Ground-state phase diagram of the Blume–Capel model on the NbO net

The infinite NbO net consists of the integer points (x, y, z) with one or two odd coordinates, with metric R² = x² + y² + z². Each site has a spin S = 0 or ±1, and H = Σ J SᵢSⱼ + Σ D Sᵢ², counting each pair once, with couplings labelled by symmetry class.

class | R² | example | pairs per site
1 | 1 | (1,0,0) to (1,1,0) | 2
2 | 2 | (1,0,0) to (0,1,0) | 4

Bound the ground-state energy per site, E₀, for all real J₁, J₂ and D.

With spatial averages Q = ⟨S²⟩ and C = ⟨SᵢSⱼ⟩, the energy per site is E = DQ + 2J₁C₁ + 4J₂C₂. An inequality that holds in every state of a small cluster can be averaged over all the cluster's symmetry images. That makes it a linear constraint on these moments in any configuration, periodic or not. Below, a, b, c, … are the values on a cluster's sites, in order, and brackets give the classes of their pairs.

On the pair a (1,0,0), b (0,1,0) [in class 2], the integer N = a−b has ⟨N⟩ = 0 and ⟨N²⟩ = 2Q − 2C₂, so N(N−1) ≥ 0 gives L₁ = Q − C₂ ≥ 0.
On the equilateral triangle a (1,0,0), b (0,1,0), c (0,0,1) [all pairs in class 2], a² + b² + c² + 2ab + 2ac + 2bc ≥ 0 in all 3³ states, so L₂ = Q + 2C₂ ≥ 0.
On (1,0,0), (0,1,0), (1,1,0) [ac, bc in class 1; ab in 2], ab − ac − bc ≥ −1 in all 3³ states, so L₃ = 1 − 2C₁ + C₂ ≥ 0.
On the sites of L₂, ab + ac + bc ≥ −1 in all 3³ states, so L₄ = 1 + 3C₂ ≥ 0.
On the sites of L₃, ab + ac + bc ≥ −1 in all 3³ states, so L₅ = 1 + 2C₁ + C₂ ≥ 0.
On the sites of L₃, a² + b² + 2c² + 2ab − 3ac − 3bc ≥ 0 in all 3³ states, so L₆ = 2Q − 3C₁ + C₂ ≥ 0.
On the sites of L₃, a² + b² + 2c² + 2ab + 3ac + 3bc ≥ 0 in all 3³ states, so L₇ = 2Q + 3C₁ + C₂ ≥ 0.

These, with the obvious 1 − Q ≥ 0, enclose a polytope with 7 vertices. As E is linear, its least value at a vertex bounds E₀ from below.

vertex | k with Lₖ = 0 | Q | C₁ | C₂ | E
I | 1, 3, 6 | 1 | 1 | 1 | 2J₁ + 4J₂ + D
II | 4, 5 | 1 | −1/3 | −1/3 | (3D − 2J₁ − 4J₂)/3
III | 2, 4, 5, 7 | 2/3 | −1/3 | −1/3 | (2D − 2J₁ − 4J₂)/3
IV | 1, 2, 6, 7 | 0 | 0 | 0 | 0
V | 3, 4 | 1 | 1/3 | −1/3 | (2J₁ − 4J₂ + 3D)/3
VI | 1, 5, 7 | 1 | −1 | 1 | 4J₂ + D − 2J₁
VII | 2, 3, 4, 6 | 2/3 | 1/3 | −1/3 | (2J₁ − 4J₂ + 2D)/3

Periodic structures realize these:
I: S = +1 everywhere.
II: S = −1 where x + y ≡ 0 mod 2; otherwise S = +1 (3-site cell).
III: S = −1 at (0,1,0); S = +1 at (1,0,0); otherwise S = 0, with periods (1,1,1), (1,−1,1), (−1,1,1) (3-site cell).
IV: S = 0 everywhere.
V: S = −1 where y ≡ 0 mod 2; otherwise S = +1 (6-site cell).
VI: S = −1 where x + y + z ≡ 0 mod 2; otherwise S = +1 (6-site cell).
VII: S = −1 at (0,0,1), (1,0,1); S = +1 at (0,1,0), (1,1,0); otherwise S = 0, with periods (2,0,0), (0,2,0), (0,0,2) (6-site cell).

As all 7 are realized, the bound is always exact. A realized vertex is a ground state wherever no adjacent vertex (in brackets) is lower:
I: 2J₁ + 4J₂ + D ≤ 0 (IV), J₁ + 4J₂ ≤ 0 (V), J₁ ≤ 0 (VI), 4J₁ + 16J₂ + D ≤ 0 (VII).
II: D ≤ 0 (III), J₁ ≥ 0 (V), 4J₂ ≥ J₁ (VI).
III: D ≥ 0 (II), J₁ + 2J₂ ≥ D (IV), 16J₂ + D ≥ 4J₁ (VI), J₁ ≥ 0 (VII).
IV: 2J₁ + 4J₂ + D ≥ 0 (I), D ≥ J₁ + 2J₂ (III), 4J₂ + D ≥ 2J₁ (VI), J₁ + D ≥ 2J₂ (VII).
V: J₁ + 4J₂ ≥ 0 (I), J₁ ≤ 0 (II), D ≤ 0 (VII).
VI: J₁ ≥ 0 (I), J₁ ≥ 4J₂ (II), 4J₁ ≥ 16J₂ + D (III), 2J₁ ≥ 4J₂ + D (IV).
VII: 4J₁ + 16J₂ + D ≥ 0 (I), J₁ ≤ 0 (III), 2J₂ ≥ J₁ + D (IV), D ≥ 0 (V).

The last table starts from the box in which each moment has its own range, and admits the Lₖ by cluster size. It counts the region's vertices and those that a structure realizes. The searches whose results were kept took 0.06 s, with candidate clusters and inequalities already listed.

inequalities | vertices | realized | relative volume
none | 8 | 2 | 5.79
up to 2 sites | 8 | 2 | 4.34
up to 3 sites | 7 | 7 | 1.00